Sums of squares for a spin-½ chain with XYY, YZY, XZ and YY terms

Each site n ∈ ℤ has a spin ½, with Pauli matrices Xₙ, Yₙ, Zₙ, and

H = Σₙ [−XₙYₙ₊₁Yₙ₊₂ + YₙZₙ₊₁Yₙ₊₂ + 0.5 XₙZₙ₊₁ + 2 YₙYₙ₊₁].

Bound the ground-state energy per site, e, by writing H as a constant plus squares.

Bounds are rounded outwards (lower ones down, upper ones up), but values after ≈ are rounded to the nearest. Gaps come from the printed numbers.

Term by term, e ≥ −4.5. Anticommuting terms do better: (Y₁Z₂Y₃ + 0.5X₁Z₂ − X₂Y₃Y₄ + 2Y₂Y₃)² = 6.25, so e ≥ −2.5.

A square A†A has a nonnegative mean, and a Pauli string's lies in [−1, 1]. Write ≃ for equality once summed over translates.
A = 2X₃ + X₁Z₂ + 2X₃Y₄Y₅ has A†A = 9 + 8Y₄Y₅ + 4X₁Z₂X₃ + 4X₁Z₂X₃Y₄Y₅ ≃ 9 + 8Y₁Y₂ + 4X₁Z₂X₃ + 4X₁Z₂X₃Y₄Y₅.
B = 5 + X₁Z₂ + 4Y₂Y₃ + 2Y₁Z₂Y₃ − X₂Y₃Y₄ − X₃Y₄Y₅ has B†B = 48 + 10X₁Z₂ + 40Y₂Y₃ + 20Y₁Z₂Y₃ − 10X₂Y₃Y₄ − 10X₃Y₄Y₅ − 2X₁Z₂X₃Y₄Y₅ ≃ 48 + 10X₁Z₂ + 40Y₁Y₂ − 20X₁Y₂Y₃ + 20Y₁Z₂Y₃ − 2X₁Z₂X₃Y₄Y₅.
C = 9 + 7Y₂Y₃ + 2X₃Z₄ + 4Y₁Z₂Y₃ − 2X₂Y₃Y₄ − 2X₃Y₄Y₅ has C†C = 158 + 126Y₂Y₃ + 36X₃Z₄ + 72Y₁Z₂Y₃ − 36X₂Y₃Y₄ − 8X₂Z₃X₄ − 36X₃Y₄Y₅ ≃ 158 + 36X₁Z₂ + 126Y₁Y₂ − 72X₁Y₂Y₃ − 8X₁Z₂X₃ + 72Y₁Z₂Y₃.
The summand of H is then ≃ (1/76) A†A + (1/38) B†B + (1/152) C†C − 46/19 + (1/76) Y₁Y₂, so e ≥ −46/19 − 1/76 = −185/76 ≈ −2.4342.

A better choice:
D = 10 − X₂ − 2Z₂ + 6Y₁Y₂ + 3X₂Z₃ + 3Y₂Y₃ + 6Y₁Z₂Y₃ − 3X₂Y₃Y₄ has D†D = 204 − 20X₂ − 40Z₂ − 6Z₃ + 120Y₁Y₂ + 60X₂Z₃ + 60Y₂Y₃ + 18Z₂X₃ + 6Y₃Y₄ + 12Y₁Y₃ − 36Y₁Y₂X₃ + 120Y₁Z₂Y₃ − 60X₂Y₃Y₄ ≃ 204 − 20X₁ − 46Z₁ + 60X₁Z₂ + 186Y₁Y₂ + 18Z₁X₂ + 12Y₁Y₃ − 60X₁Y₂Y₃ − 36Y₁Y₂X₃ + 120Y₁Z₂Y₃.
E = 11 − X₃ + 2Z₃ + 9Y₂Y₃ + 2X₃Z₄ + 4Y₁Z₂Y₃ − 2X₂Y₃Y₄ − 4X₃Y₄Y₅ has E†E = 247 − 22X₃ + 44Z₃ − 4Z₄ + 198Y₂Y₃ + 44X₃Z₄ + 8Y₄Y₅ + 88Y₁Z₂Y₃ − 44X₂Y₃Y₄ − 8X₂Z₃X₄ − 88X₃Y₄Y₅ ≃ 247 − 22X₁ + 40Z₁ + 44X₁Z₂ + 206Y₁Y₂ − 132X₁Y₂Y₃ − 8X₁Z₂X₃ + 88Y₁Z₂Y₃.
F = 12 − 3Z₂ + 3X₃ + 3X₁Z₂ + 2Y₁Y₂ + 8Y₂Y₃ + 6Y₁Z₂Y₃ − 3X₂Y₃Y₄ has F†F = 284 − 18X₁ − 72Z₂ + 72X₃ + 72X₁Z₂ + 48Y₁Y₂ + 12Z₁X₂ + 192Y₂Y₃ − 18Z₂X₃ − 4Y₁Y₃ + 18X₁Z₂X₃ + 12Y₁Y₂X₃ + 144Y₁Z₂Y₃ − 72X₂Y₃Y₄ ≃ 284 + 54X₁ − 72Z₁ + 72X₁Z₂ + 240Y₁Y₂ − 6Z₁X₂ − 4Y₁Y₃ − 72X₁Y₂Y₃ + 18X₁Z₂X₃ + 12Y₁Y₂X₃ + 144Y₁Z₂Y₃.
The summand of H is then ≃ 0.00089 D†D + 0.00576 E†E + 0.00268 F†F − 2.3654 − 0.0002 X₁ + 0.0035 Z₁ + 0.0002 X₁Z₂ + 0.0047 Y₁Y₂ + 0.00006 Z₁X₂ + 0.00004 Y₁Y₃ + 0.00668 X₁Y₂Y₃ − 0.00216 X₁Z₂X₃ − 0.00012 Y₁Y₂X₃ + 0.0004 Y₁Z₂Y₃, so e ≥ −2.38346, after subtracting the sizes of the leftover strings.

Matrix-product states of bond dimension χ give e ≤ −2.190 (χ = 2), −2.2617 (χ = 4) and −2.2647 (χ = 8 to 32). From its unrounded means, the best has ⟨D†D⟩ = 14, ⟨E†E⟩ = 7.1 and ⟨F†F⟩ = 19. With their weights these contribute 0.012 + 0.041 + 0.051 = 0.104 to its excess of about 0.119 over −2.38346, and the leftover strings the rest. The best product state found has −2.1909, which puts the correlation energy at about 0.0738. Gaps to −2.2647 below are fractions of that.

A semidefinite program finds the best squares built from all strings, of limited length, in a window of sites, with leftover terms of H bounded by their size:

most factors | most sites spanned | window | strings | e ≥ | gap | time
1 | 1 | 4 | 13 | −4.5 | 30× | 0.02 s
1 | 1 | 12 | 37 | −4.5 | 30× | 0.03 s
2 | 2 | 4 | 40 | −2.323 | 79% | 0.04 s
2 | 2 | 10 | 112 | −2.299 | 46% | 0.4 s
2 | 3 | 6 | 100 | −2.278 | 18% | 0.3 s
3 | 3 | 4 | 112 | −2.311 | 63% | 0.2 s
3 | 3 | 6 | 208 | −2.2717 | 9.5% | 3 s
2 | 3 | 10 | 184 | −2.2748 | 14% | 3 s

So −2.2717 ≤ e ≤ −2.2647. The lower bound comes from the row (3, 3, 6), by a separate certificate that is not printed. The row (2, 3, 6) falls from −2.278 to −2.284 when the squares may not use Yₙ anywhere, −2.282 without YₙYₙ₊₁, −2.281 without XₙYₙ₊₁, −2.280 without YₙZₙ₊₁, −2.280 without Zₙ, −2.279 without the identity, −2.279 without YₙYₙ₊₂ and −2.279 without ZₙZₙ₊₁. Other strings, which it uses no more than these, were not tested.

uncertified mean | best row's optimum | trial state
XₙYₙ₊₁Yₙ₊₂ | 0.208 | 0.204
YₙZₙ₊₁Yₙ₊₂ | −0.262 | −0.246
XₙZₙ₊₁ | −0.126 | −0.111
YₙYₙ₊₁ | −0.869 | −0.880
Xₙ | −0.148 | −0.155
Zₙ | −0.206 | −0.211
ZₙXₙ₊₁ | 0.207 | 0.192
YₙYₙ₊₂ | 0.835 | 0.853
XₙZₙ₊₁Xₙ₊₂ | 0.038 | 0.020